The dipole moment μ_y of 2-pyrimidinone from density matrices under an energy cap

2-Pyrimidinone, C₄H₄N₂O, is the planar ring NH–C(O)–N–CH–CH–CH, numbered 1 to 6 in that order, with O7 on C2. The ring atoms lie on a circle in the yz plane, with z pointing from its centre to N1 and numbers increasing from +z towards +y, and outside bonds are radial. It has N1–C2 = 1.41, C2–N3 = 1.40, N3–C4 = 1.30, C4–C5 = 1.43, C5–C6 = 1.37, C6–N1 = 1.36, C2–O7 = 1.21, N–H = 1.01 and C–H = 1.09 Å. Ĥ is the Coulomb Hamiltonian of 8 π electrons (42 more are frozen) in 7 orbitals: π₁² π₂² π₃² π₄² of Hartree–Fock (RHF) in cc-pVDZ, and the 3 virtual π combinations closest to the STO-3G space. Its rounded integrals define a finite-basis problem, not the continuum one. Energies are in mEh, with totals counted from E(RHF) = −337.586 Eh. The Fock levels are π₁ −624 (34% on N1), π₂ −493 (38% on O7), π₃ −467 (34% on C4), π₄ −335 (34% on C5), π₅ 165 (33% on C4), π₆ 250 (35% on C2) and π₇ 408 (22% on C2). Percentages are uncertified weights of orbitals on atoms and, below, of vectors in excitations i → a of the RHF determinant (only the largest are listed).

ψ is the lowest of 490 ¹A′ states (in Cs), and A is the dipole moment μ_y, Σqy over all charges q, about the centre of nuclear charge (in D). Operators are projected on these states. Enclose ⟨A⟩ in ψ by semidefinite programs over the 665 elements of the one- and two-electron density matrices, given the electron number N, the spin S and an upper bound U on the energy. Bounds are rounded outwards. Widths are taken from the printed bounds; other table entries, intermediate steps and diagnostics use unrounded values.

The one-electron matrix of A has the rounded eigenvalues −9.37, −4.41, −4.03, 1.26, 1.48, 7.19, 7.36, and the frozen electrons add −2.16. Filling the unrounded ones from either end with 4 pairs gives A₋ = −35.3 ≤ A ≤ A₊ = 32.5. Shell by shell, RHF gives −2.156 (frozen electrons) − 2×0.847 (π₁) − 2×2.252 (π₂) − 2×0.279 (π₃) + 2×1.199 (π₄) ≈ −6.5. Every state has ⟨O†O⟩ ≥ 0 for O ~ aa (D), a†a† (Q) and a†a (G), and ⟨O†O + OO†⟩ ≥ 0 for aaa (T1). For O ~ a†a that keep its spin and spatial symmetry, the eigenstate ψ also obeys 21 Brillouin equations ⟨[Ĥ, O]⟩ = 0 (B) and, being the lowest, stability, ⟨[O†, [Ĥ, O]]⟩ ≥ 0 (St). So ⟨A⟩ lies between the extremes of A over all density matrices that pass these tests and have ⟨Ĥ⟩ ≤ U; no gap is needed. With U = −68.60, from full CI, verified dual solutions give these intervals, whose widths are in units of 0.801, the distance from RHF's −6.516 to the uncertified true −5.715:
conditions | largest block | seconds | energy ≥ | ⟨A⟩ | width
D and occupations ≤ 2 | 28 | 1.5 | −2428 | [−35.3, 30.8] | 83
DQ | 28 | 1.9 | −254 | [−13.2, 3.2] | 20
DQG | 49 | 3.6 | −80 | [−7.8, −3.8] | 5.0
DQG + B | 49 | 4.4 | −80 | [−6.8, −4.8] | 2.5
DQG + T1 | 112 | 12 | −71.4 | [−6.8, −4.7] | 2.6
DQG + T1 + B | 112 | 12 | −71.4 | [−6.17, −5.26] | 1.1

B removes 50% of the DQG width. It cannot raise the energy bound, since the relaxed set is closed under orbital rotations. T1 takes the distance from that bound to U from 11.4 to 2.8, for which a square-root law predicts a width of 4×√(2.8/11.4) ≈ 2.0; it is 2.1. Keeping occupations between 0 and 2, DQG + B gives [−7.0, −4.7] without D, [−7.5, −4.2] without Q and [−12.0, 1.9] without G.

On states of this N and S, with the squares O†O sorted by O's spin, the DQG certificates read, with rounded multipliers, A + 7.8 ⪰ 0.0952(U − Ĥ) + squares, whose mean in ψ includes 43% from singlet G, 22% from triplet G and 18% from singlet Q; and −3.8 − A ⪰ 0.0885(U − Ĥ) + squares, whose mean in ψ includes 45% from singlet G, 20% from triplet G and 20% from singlet Q. DQG's extreme one-electron density matrices (uncertified) differ most in:
element | of A | at the minimum | in ψ | at the maximum
π₄–π₆ | 2.65 | −0.126 | 0.005 | 0.112
π₄–π₅ | 2.29 | −0.090 | 0.068 | 0.148
π₂–π₆ | 1.65 | −0.005 | 0.028 | 0.104
π₃–π₅ | 1.8 | 0.002 | 0.039 | 0.099
The minimum has |⟨[Ĥ, O]⟩| = 110 for the rotation of π₄ into π₆, and a violated doublet T1 condition, led by a(π₃) a(π₃) a(π₇). The maximum has |⟨[Ĥ, O]⟩| = 110 for the rotation of π₄ into π₆, and a violated doublet T1 condition, led by a(π₃) a(π₃) a(π₇).

Looser caps give these intervals, beside the extremes over genuine states under the same cap:
cap U | all ¹A′ states (uncertified) | DQG | DQG + B | DQG + B + St
none | – | [−35.3, 32.5] | [−34.5, 30.6] | [−20.3, 12.4]
0 (RHF) | [−10.9, −1.0] | [−11.4, −0.6] | [−8.7, −2.9] | [−8.7, −2.9]
−64.5 (CISD) | [−6.9, −4.5] | [−8.2, −3.5] | [−6.9, −4.7] | [−6.9, −4.7]
−68.60 (full CI) | [−5.77, −5.66] | [−7.8, −3.8] | [−6.8, −4.8] | [−6.8, −4.8]

Under the RHF cap, DQG + B gives a narrower interval than perfect knowledge of which density matrices belong to states would. With no cap, B and St leave 48% of DQG's interval, and B alone 96%. The RHF value, −6.516, is first excluded by DQG + T1 + B, and that proves that correlation in this space raises ⟨A⟩ by 0.34 to 1.26 D. ⟨A⟩ is negative, as DQG is the first to prove.